Bose–Hubbard model on the face-centred cubic lattice at filling 1/3

Each site of the infinite face-centred cubic lattice holds any number of bosons, n = b†b. A site has 12 neighbours.
H = −Σ_⟨ij⟩ K_ij + Σ u_i, with K_ij = b_i†b_j + h.c. and u = 15n(n − 1).
Bound e, the lowest energy per site at mean density ⟨n⟩ = 1/3.

Bounds and percentage ranges are rounded outwards (lower ends down, upper ends up). Gaps and other percentages come from the printed numbers.

Anderson's bound writes H as a sum of overlapping cluster Hamiltonians h, each at least its lowest level. A chemical potential handles the density: replacing u by v = u + 12n shifts e by 4. Each h conserves N = Σ n, so small N can be diagonalized (levels at or near the minimum are rounded down, to certified floors). For the tail of large N, h is bounded by a sum of one-site floors, since ±K_ij ≤ n_i + n_j.
A bond has h = −K₁₂ + (1/12)(v₁ + v₂). On |1, 1⟩, |2, 0⟩ (symmetrized) it is [2, −2; −2, 9/2]. For N = 0…2 the lowest levels are 0, −0.0001, 0.892. For whole n the floor is 1.25n² − 1.25n ≥ 0 on each end, so h ≥ 0 for all N. So e ≥ −4 + 6 × (−0.0001) ≥ −4.001.

For the star of bonds around a site, let h be 0.52u + 3.86n at the centre, plus the mean of 0.48u + 3.52n − 6K over its 12 neighbours. For N = 0…7 the lowest levels are 0, −0.409, −0.672, −0.83, −0.9038, −0.9037, −0.834, −0.698, and none is below −0.494 from there to N = 16. For whole n the floor is 7.8n² − 9.94n ≥ n − 3.14 on the centre and 0.6n² − (121/150)n ≥ n − 91/75 on each of 12 tips, so h ≥ N − 17.7, which is at least −0.7 from N = 17 on. The stars add up to H with u replaced by u + 7.38n, so e ≥ −2.46 − 0.9038 ≥ −3.364.

Trial states bound e from above. The best Gutzwiller product of one-site states that was found has probabilities P(0), P(1), … ≈ 0.679, 0.309, 0.012, <0.001, … with |⟨b⟩| = 0.55. From its unrounded amplitudes, on-site energy 0.364 and hopping −3.573 give e ≤ −3.209. Products of clusters of 2 sites, holding 1/12 of the bonds, give −3.211. Those of 3 sites, holding 1/6 of the bonds, give −3.213. Those of 4 sites, holding 1/4 of the bonds, give −3.216.

In the table, a cluster's bonds first have equal weights within a class, each with its share of its ends. Then each u, n and bond gets its own weight. The chemical potential is optimized for every entry. Sectors up to the listed N are certified one by one, on symmetric states, which hold the lowest level by Perron–Frobenius. A 4-clique is four mutually bonded sites, and also counts as two triangles on one bond. Gaps from the reweighted bounds to −3.216 are relative to T = 3.57, the size of the hopping energy in the cluster product.
clusters | sites | N ≤ | states in the largest sector | e ≥ (equal) | e ≥ (reweighted) | gap | seconds
bonds | 2 | 24 | 13 | −4.001 | −4.001 | 22% | 0.05
triangles | 3 | 4 | 4 | −4.001 | −4.001 | 22% | 0.02
4-cliques | 4 | 5 | 6 | −3.655 | −3.655 | 12% | 0.02
two triangles on one bond | 4, 4, 4 | 5 | 20 | −3.662 | −3.655 | 12% | 0.3
stars | 13 | 17 | 1186 | −3.367 | −3.364 | 4.1% | 0.9

Once averaged over the lattice's symmetries, a state has the same ⟨n⟩, ⟨u⟩ and ⟨K⟩ throughout each class, and reweighting exploits that. The optimum of the equally weighted stars has these uncertified averages:
part | averages | its best share of the class's u or K
α: 1 site of degree 12 | ⟨n⟩ = 0.35, ⟨u⟩ = 0.322 | 0.52
β: 12 sites of degree 1 | ⟨n⟩ = 0.32, ⟨u⟩ = 0.269 | 0.48
12 bonds α–β | ⟨K⟩ = 0.61 | 1.00
After reweighting, ⟨u⟩ = 0.297 to 0.299 on sites and ⟨K⟩ = 0.61 on bonds. Leaving the weights of n or of u unoptimized gives −3.366 or −3.364. With all weights free, also making equivalent sites agree on every P(n) up to n = 4 adds nothing visible. At the reweighted optimum (−3.364) the 13-site cluster has N = 4 and 5 with weights 0.67 and 0.33, and P(n) ≈ 0.676, 0.314, 0.010, <0.001, … on a site of degree 12, against 0.678, 0.310, 0.012, <0.001, … in the cluster product. Thus −3.364 ≤ e ≤ −3.216, and the Gutzwiller bound is too high by 0.19% to 4.4% of T.

With the hopping scaled by s, using reweighted stars:
s | e ≥ | Gutzwiller e ≤ | its largest |⟨b⟩|
1/4 | −0.762 | −0.709 | 0.50
1/2 | −1.589 | −1.492 | 0.52
3/4 | −2.461 | −2.331 | 0.54
5/4 | −4.289 | −4.114 | 0.55
3/2 | −5.230 | −5.039 | 0.56
2 | −7.141 | −6.926 | 0.56
As e is concave in s, the true hopping energy at s = 1 is at least (−7.141 + 3.216)/1 = −3.925 and at most (−3.216 + 0.762)/0.75 = −3.272.